Free energy of the spin-½ compass–Heisenberg model on the square lattice with two types of bond at T = 5

The infinite square lattice has a site at each integer (x,y). Sites that differ by (1,0) share a bond of type 1, and those that differ by (0,1) share a bond of type 2. Each site has Pauli matrices X, Y, Z, and H is the sum of −2 XᵢXⱼ + YᵢYⱼ + ZᵢZⱼ over bonds of type 1 and XᵢXⱼ − 2 YᵢYⱼ + ZᵢZⱼ over bonds of type 2. Bound f = −T ln tr e^(−H/T) per site.

Bounds are rounded outwards (lower ones down, upper ones up). Gaps and their scale Δ come from the printed numbers, and Δ is rounded up.

Cover the lattice with copies of a tile of N sites. The product of their Gibbs states gives Nf ≤ −T ln tr e^(−H_tile/T) + ⟨cut bonds⟩ (Gibbs–Bogoliubov). For a lower bound, put bonds related by H's symmetries in one class, and divide each coupling in the tile by the share of its class that the tiles keep. H is then the mean of that tiling's symmetric images, and as f is concave in H, Nf is at least the scaled tile's free energy.

The tile 1 = (0,0), 2 = (0,1), repeated by (1,0) and (0,2), has these levels.
even number of ↓: on ↑↑, ↓↓, [1, 3; 3, 1] gives −2, 4
odd number of ↓: on ↑↓, ↓↑, [−1, −1; −1, −1] gives −2, 0
The trace is 2e^(2/5) + 1 + e^(−4/5) ≈ 4.433, and the cut bonds average zero, so f ≤ −3.7226. Scaling 1–2 by 4 makes the trace 2e^(8/5) + 1 + e^(−16/5) ≈ 10.947, so f ≥ −5.9827.

The tile 1 = (0,−1), 2 = (0,0), 3 = (0,1), repeated by (1,0) and (0,3), has these levels.
even number of ↓: on ↑↑↑, ↑↓↓, ↓↑↓, ↓↓↑, [2, 3, 0, 3; 3, 0, −1, 0; 0, −1, −2, −1; 3, 0, −1, 0] gives −4, 2 − 2√3, 0, 2 + 2√3
odd number of ↓: on ↑↑↓, ↑↓↑, ↓↑↑, ↓↓↓, [0, −1, 0, 3; −1, −2, −1, 0; 0, −1, 0, 3; 3, 0, 3, 2] gives −4, 2 − 2√3, 0, 2 + 2√3
The trace is 2e^(4/5) + 2e^(0.293) + 2 + 2e^(−1.093) ≈ 9.802, so f ≤ −3.8043. Scaling 1–2, 2–3 by 3 makes the trace 2e^(12/5) + 2e^(0.8785) + 2 + 2e^(−3.28) ≈ 28.936, so f ≥ −5.6085.

The tile 1 = (0,−1), 2 = (1,−1), 3 = (0,0), 4 = (1,0), repeated by (2,0) and (0,2), has these levels.
even number of ↓: 2 − 2√19, −2 − 2√3, −4, 0 (×2), −2 + 2√3, 4, 2 + 2√19
odd number of ↓: −6 (×2), −2 (×2), 2 (×2), 6 (×2)
The trace is e^(1.34) + 2e^(6/5) + e^(1.09) + e^(4/5) + 2e^(2/5) + … ≈ 23.921, so f ≤ −3.9684. Scaling 1–2, 1–3, 2–4, 3–4 by 2 makes the trace e^(2.69) + 2e^(12/5) + e^(2.19) + e^(8/5) + 2e^(4/5) + … ≈ 58.89, so f ≥ −5.0946.

These are the bounds from the most compact tiles found, with times that leave out that search.
N | bonds kept | f ≥ | f ≤ | time
2 | 1 of 4 | −5.9827 | −3.7226 | 0.01 s
3 | 2 of 6 | −5.6085 | −3.8043 | <0.01 s
4 | 4 of 8 | −5.0946 | −3.9684 | 0.01 s
6 | 7 of 12 | −4.9292 | −4.0473 | 0.02 s
8 | 10 of 16 | −4.8597 | −4.0868 | 0.04 s
9 | 12 of 18 | −4.7927 | −4.1254 | 0.1 s

Now order the sites by y, then x. Give each a shield, a few earlier sites, and let h be its bonds to earlier sites. By strong subadditivity, f is at least the mean over sites of ⟨h⟩ − T[S(site and shield) − S(shield)]. Each term alone is at least −T ln λmax(R), where R is e^(−h/T) traced over the site.
(0,0) has the earlier neighbours (−1,0), (0,−1), and R has eigenvalues 2.092, 2.509 (×2), 2.671. Its shield then grows by (1,−1), (2,−1), (3,−1), (−2,0).
So −5 ln(2.671) gives f ≥ −4.92. The Markov entropy decomposition instead minimizes that mean over density matrices that agree wherever their images under H's symmetries overlap, with shields grown to k sites. Its gap to the best tiling's f ≤ −4.1254 is given relative to Δ = 1.02, the most that the best lower bound lets f lie below −T ln 2.
k | unknown averages | f ≥ | gap/Δ | time
2 | 5 | −4.6933 | 56% | 0.05 s
3 | 23 | −4.5178 | 38% | 0.06 s
4 | 107 | −4.4972 | 36% | 0.2 s
5 | 473 | −4.4925 | 36% | 3 s
6 | 1589 | −4.4805 | 35% | 120 s

These are some uncertified averages in the density matrices that attain those bounds, with a dash where none of them holds the sites.
average | k = 2 | k = 3 | k = 6
⟨XX⟩ on (0,0), (1,0) | 0.345 | 0.334 | 0.327
⟨YY⟩ on (0,0), (1,0) | −0.288 | −0.198 | −0.158
⟨ZZ⟩ on (0,0), (1,0) | −0.095 | −0.106 | −0.107
⟨XX⟩ on (0,0), (1,−1) | −0.473 | −0.196 | −0.120
⟨XX⟩ on (−1,0), (1,−1) | – | −0.352 | −0.091

For comparison, the high-temperature series −T ln 2 − 6T⁻¹ + 4T⁻² + 18T⁻³ is no bound. It is set beside the bounds on f here.
T | k = 4 ≥ | tiles ≤ | series
20 | −14.153 | −14.055 | −14.151
10 | −7.490 | −7.298 | −7.473
5 | −4.498 | −4.125 | −4.362
5/2 | −3.452 | −2.790 | −2.341
5/4 | −3.210 | −2.324 | 6.110